A strict-correlation bound on the ground state of three electrons hopping on 12 sites of a square lattice

A finite lattice model has three spin-½ electrons, at most two per site. The sites are A (1,0), B (2,0), C (1,1), D (2,1), E (3,1), F (0,2), G (1,2), H (2,2), J (3,2), K (1,3), L (2,3), M (3,3):

    A B
    C D E
  F G H J
    K L M

The softened Coulomb pair energy 120/(r + 1) is rounded to w = 60, 50, 40, 37, 31, 30, 29, 26 at squared distances r² = 1, 2, 4, 5, 8, 9, 10, 13. A pair on one site has w = 120. A trap 6r² around H gives the rounded site energies v = A 30, B 24, C 12, D 6, E 12, F 24, G 6, H 0, J 6, K 12, L 6, M 12. With n_i counting the particles on site i, the Hamiltonian is Ĥ = T + Σ v_i n_i + W, where W is the total repulsion and T hops with amplitude −t = −3 along the bonds AB, AC, BD, CD, CG, DE, DH, EJ, FG, GH, GK, HJ, HL, JM, KL, LM. E₀ is its lowest eigenvalue.

Bounds are rounded outwards (lower ones down, upper ones up). Gaps come from the printed numbers.

The pair energies are
    A   B   C   D   E   F   G   H   J   K   L   M
A 120  60  60  50  37  37  40  37  31  30  29  26
B     120  50  60  50  31  37  40  37  29  30  29
C         120  60  40  50  60  50  37  40  37  31
D             120  60  37  50  60  50  37  40  37
E                 120  29  37  50  60  31  37  40
F                     120  60  40  30  50  37  29
G                         120  60  40  60  50  37
H                             120  60  50  60  50
J                                 120  37  50  60
K                                     120  60  40
L                                         120  60
M                                             120

Upper bounds. Without hopping, a best configuration (list of occupied sites) is CEL, with repulsion 40 + 37 + 37 = 114 and site energy 30, so E₀ ≤ 144. A trial vector from diagonalizing 792 states of least |S_z| gives E₀ ≤ 132.43, with ⟨n⟩ = A 0.11, B 0.21, C 0.25, D 0.29, E 0.24, F 0.08, G 0.29, H 0.03, J 0.34, K 0.50, L 0.18, M 0.50 (rounding makes them total 3.02). Gaps are relative to the 11.57 that hopping gains.

Lower bounds. For any potential u, Ĥ = (T + Σ (v_i + u_i) n_i) + (W − Σ u_i n_i). The first part describes free fermions, and is at least the sum of its lowest filled levels, which are rounded down here. The second is classical, and is at least its minimum over the 352 configurations.
1. Take u = 0. The filled levels sum to −2·4.46 + 3.56 = −5.36. The classical minimum is 89, at BFM. So E₀ ≥ 83.64 (gap 422%).
2. Take u = −v, which leaves bare hopping. The filled levels sum to −2·8.97 − 5.68 = −23.62. The classical minimum is 114 + 30 = 144, at CEL (tied with CJK, DKM and EGM). So E₀ ≥ 120.38 (gap 104%).
3. Take the mean field of the trial occupations, Σ_{j≠i} w_ij ⟨n_j⟩ + 60⟨n_i⟩, rounded and shifted: u = (0, 5, 20, 28, 16, 4, 29, 41, 26, 17, 29, 16). The filled levels sum to 2·23.33 + 24.98 = 71.64. The classical minimum is 114 − 65 = 49, at CEL (tied with CJL). So E₀ ≥ 120.64 (gap 102%).
4. Maximize over u, which is Kohn–Sham theory with the strictly correlated functional, and round: u = (0, 5, 16, 26, 14, 3, 24, 39, 24, 14, 24, 14). The filled levels sum to 2·20.84 + 23.01 = 64.69. The classical minimum is 113 − 53 = 60, at AHM (tied with 10 others). So E₀ ≥ 124.69 (gap 67%).

Before u is rounded, mixtures of the free ground states and of the classical minima share one density, A 0.16, B 0.16, C 0.43, D 0.24, E 0.26, F 0.07, G 0.28, H 0.09, J 0.24, K 0.30, L 0.26, M 0.49 (uncertified; rounding makes them total 2.98). The gap of 7.74 has two sources: the trial vector lies 4.61 above step 4's sum of levels and 3.13 above its classical minimum. Eight of the vector's likeliest configurations are
configuration | repulsion W | Σu | W − Σu above its minimum | probability
DKM | 37 + 37 + 40 = 114 | 54 | 0 | 0.092
CJK | 37 + 40 + 37 = 114 | 54 | 0 | 0.079
DGM | 50 + 37 + 37 = 124 | 64 | 0 | 0.065
EGM | 37 + 40 + 37 = 114 | 52 | 2 | 0.057
BJK | 37 + 29 + 37 = 103 | 43 | 0 | 0.052
BGM | 37 + 29 + 37 = 103 | 43 | 0 | 0.052
DJK | 50 + 37 + 37 = 124 | 64 | 0 | 0.049
BKM | 29 + 29 + 40 = 98 | 33 | 5 | 0.047

Changing the hopping, with u optimized anew and each gap relative to that hopping's gain:
t | E₀ ≥, with u = 0 | E₀ ≥, best u | E₀ ≤ | gap
1 | 93.3 | 138.14 | 141.70 | 155%
3 | 83.6 | 124.69 | 132.43 | 67%
10 | 34.3 | 72.50 | 87.41 | 26%
30 | −119.7 | −82.26 | −62.35 | 9.6%
100 | −669.0 | −631.49 | −608.84 | 3.0%